One electron on the bare nuclei of CH₃F₂N (SMILES NC(F)F)

The 7 nuclei of CH₃F₂N are fixed by this idealized Z-matrix, in bohr and degrees:
N1
C2 N1 2.7
F3 C2 2.55 N1 108
F4 C2 2.55 N1 107 F3 115
H5 N1 1.9 C2 105 F3 −50
H6 N1 1.9 C2 106 F3 −160
H7 C2 2.05 N1 114 H5 −170
One nonrelativistic electron in ℝ³ has H = −½Δ − Σ Zᵢ/rᵢ in atomic units. We enclose the deepest levels of this ion, CH₃F₂N³³⁺.

Bounds are rounded outwards (lower ones down, upper ones up). Percentages come from the printed numbers.

Near a nucleus Z, the other 6 attract by Φ + U₁ + U₂ + …, where the multipole Uₗ has the angular mean square (Mₗrˡ)²/(2l+1), so M₁ is the field. Its 1s level should be near e = −Z²/2 − Φ. Distances are shown rounded, but all sums use them unrounded.
N1: Φ = 6/2.7 + 9/4.25 + 9/4.22 + 2×1/1.9 + 1/3.999 ≈ 7.776, so e ≈ −32.276. The fields, 0.82 from C2, 0.51 from F4, 0.50 from F3, 0.28 from H5 and 2 more, combine to M₁ = 1.64; M₂ = 0.338 and M₃ = 0.205.
C2: Φ = 7/2.7 + 2×9/2.55 + 1/3.68 + 1/3.71 + 1/2.05 ≈ 10.681, so e ≈ −28.681. The fields, 1.4 from F3, 1.4 from F4, 0.96 from N1, 0.24 from H7 and 2 more, combine to M₁ = 1.24; M₂ = 0.348 and M₃ = 0.465.
F3: Φ = 7/4.25 + 6/2.55 + 9/4.10 + 1/4.40 + 1/5.80 + 1/3.73 ≈ 6.862, so e ≈ −47.362. The fields, 0.92 from C2, 0.53 from F4, 0.39 from N1, 0.072 from H7 and 2 more, combine to M₁ = 1.80; M₂ = 0.489 and M₃ = 0.149.
F4: Φ = 7/4.22 + 6/2.55 + 9/4.10 + 1/4.59 + 1/4.33 + 1/3.83 ≈ 6.915, so e ≈ −47.415. The fields, 0.92 from C2, 0.53 from F3, 0.39 from N1, 0.068 from H7 and 2 more, combine to M₁ = 1.81; M₂ = 0.485 and M₃ = 0.148.

Cutting space into disjoint balls and their exterior, with Neumann conditions, lowers every level. For a nucleus alone in a ball of radius d, the slopes of hydrogen's regular s and p solutions at Zd give floors, in units of Z²: F (d = 1.1) has its first two levels above −0.501×81 and −0.142×81; N (d = 0.8) has its first two levels above −0.503×49 and −0.181×49; C (d = 0.8) has its first two levels above −0.509×36 and −0.193×36; H (d = 0.5) has no level under −3.056. In C2's ball the others attract by at most Σ Z/(distance − 0.8) ≈ 7/1.9 + 2×9/1.75 + 1/2.88 + 1/2.91 + 1/1.25, which rounds up to 15.5. The exterior's potential is harmonic, so it is lowest on some ball's surface. For each ball, here are that attraction, the floors under its first two levels, and the floor under the potential on its surface.
ball | others | first | second | surface
N1 | 10.6 | −35.3 | −19.5 | −19.4
C2 | 15.5 | −33.9 | −22.5 | −23.0
F3 | 10.3 | −50.9 | −21.9 | −18.5
F4 | 10.4 | −51.0 | −22.0 | −18.6
H5 (the worst H) | 12.0 | −15.1 | – | −14.0
So at most 4 levels lie under ρ = −23, set by C2's surface, and the ground energy is at least −51, against −578 for the united atom.

With that count, Temple's lower bound lies about σ²/(−23 − e) under the energy of a trial function with variance σ². A plain 1s has σ² ≈ M₁²/Z² + 9M₂²/2Z⁴ + 45M₃²/Z⁶. The factor 1 + Σ Uₗ(1/(lZ²) + r/((l+1)Z)), over l ≤ L, cancels those multipoles and gains about 9M₁²/4Z⁴ + 15M₂²/2Z⁶ + 525M₃²/8Z⁸.
N1: σ² ≈ 1.64²/49 + 0.338²/534 + 0.205²/2614 ≈ 0.055, and with every remainder bounded it is at most 0.056, costing 0.056/9.28 = 0.0060. Polarizing gains 0.0025 + 7.3×10⁻⁶ + 4.8×10⁻⁷, and leaves σ² ≤ 0.00041, 7.8×10⁻⁵, 5.7×10⁻⁵ for L = 1, 2, 3.
C2: σ² ≈ 1.24²/36 + 0.348²/288 + 0.465²/1037 ≈ 0.043, and with every remainder bounded it is at most 0.044, costing 0.044/5.68 = 0.0077. Polarizing gains 0.0027 + 1.9×10⁻⁵ + 8.4×10⁻⁶, and leaves σ² ≤ 0.00066, 0.00036, 9.9×10⁻⁵ for L = 1, 2, 3.
F3: σ² ≈ 1.80²/81 + 0.489²/1458 + 0.149²/11810 ≈ 0.040, and with every remainder bounded it is at most 0.041, costing 0.041/24.4 = 0.0017. Polarizing gains 0.0011 + 3.4×10⁻⁶ + 3.4×10⁻⁸, and leaves σ² ≤ 0.00023, 1.3×10⁻⁵, 9.6×10⁻⁶ for L = 1, 2, 3.
F4: σ² ≈ 1.81²/81 + 0.485²/1458 + 0.148²/11810 ≈ 0.041, and with every remainder bounded it is at most 0.041, costing 0.041/24.4 = 0.0017. Polarizing gains 0.0011 + 3.3×10⁻⁶ + 3.3×10⁻⁸, and leaves σ² ≤ 0.00023, 1.3×10⁻⁵, 9.6×10⁻⁶ for L = 1, 2, 3.

Lehmann's method treats the 4 functions together: if (H−λ)(H−ρ) is negative on the span of m of them, m levels lie between λ and ρ. Terms between sites are bounded by Cauchy–Schwarz. This and Ritz's upper bounds take 0.5 s of interval arithmetic. The table has each level's enclosure without polarization, its widths before rounding as L grows, and the best enclosure.
level | near | L=0 | widths at L=1, 2, 3 | best | width/Φ
1 | F4 | [−47.4167, −47.4150] | 9×10⁻⁶, 4×10⁻⁷, 3×10⁻⁷ | [−47.4161244, −47.4161239] | 7×10⁻⁶%
2 | F3 | [−47.3639, −47.3621] | 9×10⁻⁶, 5×10⁻⁷, 3×10⁻⁷ | [−47.3632628, −47.3632624] | 6×10⁻⁶%
3 | N1 | [−32.2816, −32.2755] | 4×10⁻⁵, 8×10⁻⁶, 6×10⁻⁶ | [−32.278059, −32.278053] | 8×10⁻⁵%
4 | C2 | [−28.6885, −28.6807] | 0.0001, 6×10⁻⁵, 2×10⁻⁵ | [−28.68343, −28.68341] | 0.0002%

The F levels spread over at least 0.0528, from F4 up to F3. To more digits C2's e is in [−28.6807246, −28.6807245], so level 4 lies between 0.00268 and 0.00271 below it. The balls' −51 was 7.6% too low.